Sums of squares for a spin-½ chain with XXZ and ZX terms

Each site n ∈ ℤ has a spin ½, with Pauli matrices Xₙ, Yₙ, Zₙ, and

H = Σₙ [−XₙXₙ₊₁Zₙ₊₂ + 0.5 ZₙXₙ₊₁].

Bound the ground-state energy per site, e, by writing H as a constant plus squares.

Bounds are rounded outwards (lower ones down, upper ones up), but values after ≈ are rounded to the nearest. Gaps come from the printed numbers.

Term by term, e ≥ −1.5. Anticommuting terms do better, with a term shared among its translates where that helps: (0.25Z₁X₂ + 0.25Z₂X₃)² = 0.125 and (−(1/3)X₁X₂Z₃ − (1/3)X₂X₃Z₄ − (1/3)X₃X₄Z₅)² = 1/3, so e ≥ −√0.125 − √(1/3) ≥ −0.931.

A square A†A has a nonnegative mean, and a Pauli string's lies in [−1, 1]. Write ≃ for equality once summed over translates.
A = 11 + 2Z₁X₂ − 6X₁X₂Z₃ − 5X₂X₃Z₄ − 5X₃X₄Z₅ has A†A = 211 + 44Z₁X₂ − 132X₁X₂Z₃ − 110X₂X₃Z₄ − 110X₃X₄Z₅ − 20Z₁X₃Z₄ − 20Z₁X₂X₃X₄Z₅ ≃ 211 + 44Z₁X₂ − 352X₁X₂Z₃ − 20Z₁X₃Z₄ − 20Z₁X₂X₃X₄Z₅.
B = 6 + 5Z₁X₂ + 5Z₂X₃ + 2X₃X₄Z₅ has B†B = 90 + 60Z₁X₂ + 60Z₂X₃ + 24X₃X₄Z₅ + 20Z₂X₄Z₅ + 20Z₁X₂X₃X₄Z₅ ≃ 90 + 120Z₁X₂ + 24X₁X₂Z₃ + 20Z₁X₃Z₄ + 20Z₁X₂X₃X₄Z₅.
The summand of H is then ≃ (1/328) A†A + (1/328) B†B − 301/328, so e ≥ −301/328 ≈ −0.9177.

Matrix-product states of bond dimension χ give e ≤ −0.723 (χ = 2), −0.765 (χ = 4), −0.774 (χ = 8), −0.776 (χ = 16) and −0.778 (χ = 32). From its unrounded means, the best has ⟨A†A⟩ = 29 and ⟨B†B⟩ = 17. With their weights these contribute 0.088 + 0.052 = 0.140, which up to rounding is its excess over −301/328. The best product state found has −0.625, which puts the correlation energy at about 0.153. Gaps to −0.778 below are fractions of that.

A semidefinite program finds the best squares built from all strings, of limited length, in a window of sites, with leftover terms of H bounded by their size:

most factors | most sites spanned | window | strings | e ≥ | gap | time
1 | 1 | 4 | 13 | −1.5 | 472% | 0.01 s
1 | 1 | 12 | 37 | −1.5 | 472% | 0.02 s
2 | 2 | 4 | 40 | −1.003 | 147% | 0.02 s
2 | 2 | 10 | 112 | −0.973 | 127% | 0.2 s
2 | 3 | 6 | 100 | −0.903 | 82% | 0.2 s
3 | 3 | 4 | 112 | −1.00001 | 145% | 0.1 s
3 | 3 | 6 | 208 | −0.849 | 46% | 2 s
2 | 3 | 10 | 184 | −0.899 | 79% | 2 s

So −0.849 ≤ e ≤ −0.778. The lower bound comes from the row (3, 3, 6), by a separate certificate that is not printed. The row (2, 3, 6) falls from −0.903 to −0.940 when the squares may not use Xₙ anywhere, −0.938 without XₙZₙ₊₁, −0.931 without XₙZₙ₊₂, −0.929 without YₙZₙ₊₁, −0.920 without Yₙ, −0.914 without Zₙ, −0.914 without XₙYₙ₊₁ and −0.906 without XₙXₙ₊₁. Other strings, which it uses no more than these, were not tested.

uncertified mean | best row's optimum | trial state
XₙXₙ₊₁Zₙ₊₂ | 0.544 | 0.484
ZₙXₙ₊₁ | −0.609 | −0.588
ZₙXₙ₊₂Zₙ₊₃ | −0.489 | −0.397
ZₙXₙ₊₁Xₙ₊₂Xₙ₊₃Zₙ₊₄ | −0.376 | −0.301